Moment hierarchy for the spin-1/2 XXZ model on the deltoidal trihexagonal lattice with the diagonals of its squares, J = (1, 1, 1, 1), Δ = 2

Spins 1/2 with Pauli matrices X, Y, Z sit on the infinite deltoidal trihexagonal lattice with the diagonals of its squares. Its 2D cell has six sites (A, B1 to B3, C1, C2), and B1(−1,1) is B1 shifted by (−1,1) cells. Each cell's 24 bonds form four symmetry classes:
class 1, J₁ = 1: A–B1, A–B1(−1,1), A–B2, A–B2(−1,0), A–B3, A–B3(0,1) (making a connected net)
class 2, J₂ = 1: B1–C1, B1–C2, B2–C1, B2–C2(0,1), B3–C1(−1,0), B3–C2 (making a connected net)
class 3, J₃ = 1: B1–B2, B1–B2(0,−1), B1–B3, B1–B3(1,0), B2–B3(1,0), B2–B3(0,1) (diagonals, making a connected net)
class 4, J₄ = 1: A–C1, A–C1(−1,0), A–C1(−1,1), A–C2, A–C2(0,1), A–C2(−1,1) (diagonals, making a connected net)
H = Σ J (XᵢXⱼ + YᵢYⱼ + Δ ZᵢZⱼ) counts each bond once, with Δ = 2. Bound the ground-state energy per site, e.

Bounds and proved ranges are rounded outwards (lower ends down, upper ends up). Gaps and percentages come from the printed numbers.

Let t₁, t₂, t₃, t₄ be the means of ⟨XX + YY⟩ over each class and z₁, z₂, z₃, z₄ those of ⟨ZZ⟩ over each class. Then e = t₁ + t₂ + t₃ + t₄ + 2z₁ + 2z₂ + 2z₃ + 2z₄. Averaged over spin rotations about z, a bond has ⟨XX⟩ = ⟨YY⟩ = t/2. One bond splits into blocks with ZZ = −1 and 1, with levels −4, 0, 2. Term by term, e ≥ −4 × 4 = −16.0000.

Any state bounds e from above. These repeat a unit along the given cell vectors, perhaps with commuting or disjoint gates on top, so that interval arithmetic can evaluate them on the infinite lattice.
optimized unit | repeated by | e ≤
18 unentangled spins | (1,1) (1,−2) | −2.8117
six spins with 24 commuting gates exp(−iθSᶻSᶻ), one a bond, in local axes | (1,0) (0,1) | −3.2344
one 12-site cluster | (1,0) (1,−2) | −3.1943
one 16-site and two 1-site clusters joined by three 4-site and one 2-site gate | (1,1) (1,−2) | −3.2979

The matrix ⟨P†Q⟩ over any list of operators is positive semidefinite in every state. A ground state averaged over symmetries keeps its energy, so entries can be equated under translations and 12 point operations, and many vanish or coincide by spin symmetries and time reversal. Optimizing over the remaining entries, or moments, is a semidefinite program, whose dual certificate is verified in interval arithmetic. Lists are centred on A, B1 and C1, with 1 included, and reach is the sum of an operator's sites' distances from the centre, in bonds. For example, with A, B1, C1, B2 as sites 0 to 3, the matrix's real part includes
P \ Q | X₀ | X₁ | X₂ | iZ₀Y₂ | iZ₀Y₃
X₀ | 1 | (1/2)t₁ | (1/2)t₄ | (1/2)t₄ | (1/2)t₁
X₁ | (1/2)t₁ | 1 | (1/2)t₂ | 0 | 0
X₂ | (1/2)t₄ | (1/2)t₂ | 1 | −z₄ | 0
iZ₀Y₂ | (1/2)t₄ | 0 | −z₄ | 1 | (1/2)t₂
iZ₀Y₃ | (1/2)t₁ | 0 | 0 | (1/2)t₂ | 1

rung | operators added (how many at each centre) | moments | e ≥ | relative gap to −3.2979 | seconds
1 | X, Y, Z to reach 1 (39+27+21); H's own bond strings to reach 1 (36+24+18) | 28 | −4.2210 | 28% | <0.1
2 | X, Y, Z to reach 4 (255+279+291); H's own bond strings to reach 3 (198+162+153) | 1110 | −4.1841 | 27% | 3
3 | other Pauli strings on bonds to reach 2 (180+132+90) | 1352 | −3.8200 | 16% | 5
4 | X, Y, Z to reach 6 (543+579+597); other Pauli strings on bonds to reach 5 (828+852+882) | 4268 | −3.8009 | 15% | 95

Starting from rung 3's −3.8200, each group of operators is either dropped or extended by one shell, and the extensions' gains were used to choose rung 4:
operators | e ≥ if dropped | next reach (how many) | moments | e ≥ if extended
X, Y, Z | −4.1839 | 5 (435+399+381) | 1464 | −3.8113
H's own bond strings | −3.8611 | 4 (234+258+261) | 1828 | −3.8200
other Pauli strings on bonds | −4.1841 | 3 (396+324+306) | 2109 | −3.8125
Dropping other Pauli strings on bonds costs most, 0.3641 or 70% of that rung's gap. Of the extensions that were run, that of X, Y, Z gains most, 0.0087 or 1.7% of that rung's gap.

Rung 4 raises the −16.0000 found by hand to −3.8009, with a separate certificate that isn't printed. So −3.8009 ≤ e ≤ −3.2979, which is 0.4862 to 0.9892 below the unentangled state's −2.8117. Minimizing and maximizing a mean under rung 3 and e ≤ −3.2979 bounds it too.
symmetry-averaged mean | rung 4, uncertified | best trial state | proved range
t₁ | −0.143 | −0.088 | −0.599 to 0.370
t₂ | −0.204 | −0.155 | −0.776 to 0.362
t₃ | −0.548 | −0.466 | not run
t₄ | −0.338 | −0.184 | not run
z₁ | −0.092 | 0.016 | not run
z₂ | −0.114 | −0.057 | not run
z₃ | −0.333 | −0.282 | not run
z₄ | −0.745 | −0.880 | ≤ −0.051
XX on A–B1(−1,0) (2 steps) | 0.093 | not run | −0.389 to 0.572
XX on A–A(1,0) (2 steps) | 0.037 | not run | −0.296 to 0.653
XX on A–C1(0,1) (3 steps) | −0.034 | not run | −0.599 to 0.516
XX on A–B1(1,0) (3 steps) | −0.037 | not run | not run
XX on A–A(1,1) (4 steps) | 0.024 | not run | not run

At other values of Δ, rung 3 and a state with commuting gates, its repeating unit and angles chosen afresh for each row, give these bounds, beside some of the rung's uncertified means:
Δ | e ≥ | e ≤ | relative gap | z₁ | z₂ | z₃ | z₄ | XX on A–B1(−1,0)
0.5 | −2.3002 | −1.9166 | 20% | −0.07 | −0.10 | −0.28 | −0.20 | 0.20
1 | −2.6711 | −2.1408 | 25% | −0.09 | −0.10 | −0.31 | −0.39 | 0.17
1.5 | −3.2015 | −2.6849 | 19% | −0.09 | −0.11 | −0.33 | −0.65 | 0.13
2.5 | −4.4742 | −3.8486 | 16% | −0.10 | −0.12 | −0.33 | −0.77 | 0.09
3 | −5.1396 | −4.4740 | 15% | −0.10 | −0.12 | −0.33 | −0.77 | 0.09
4 | −6.4713 | −5.7453 | 13% | −0.10 | −0.12 | −0.33 | −0.77 | 0.09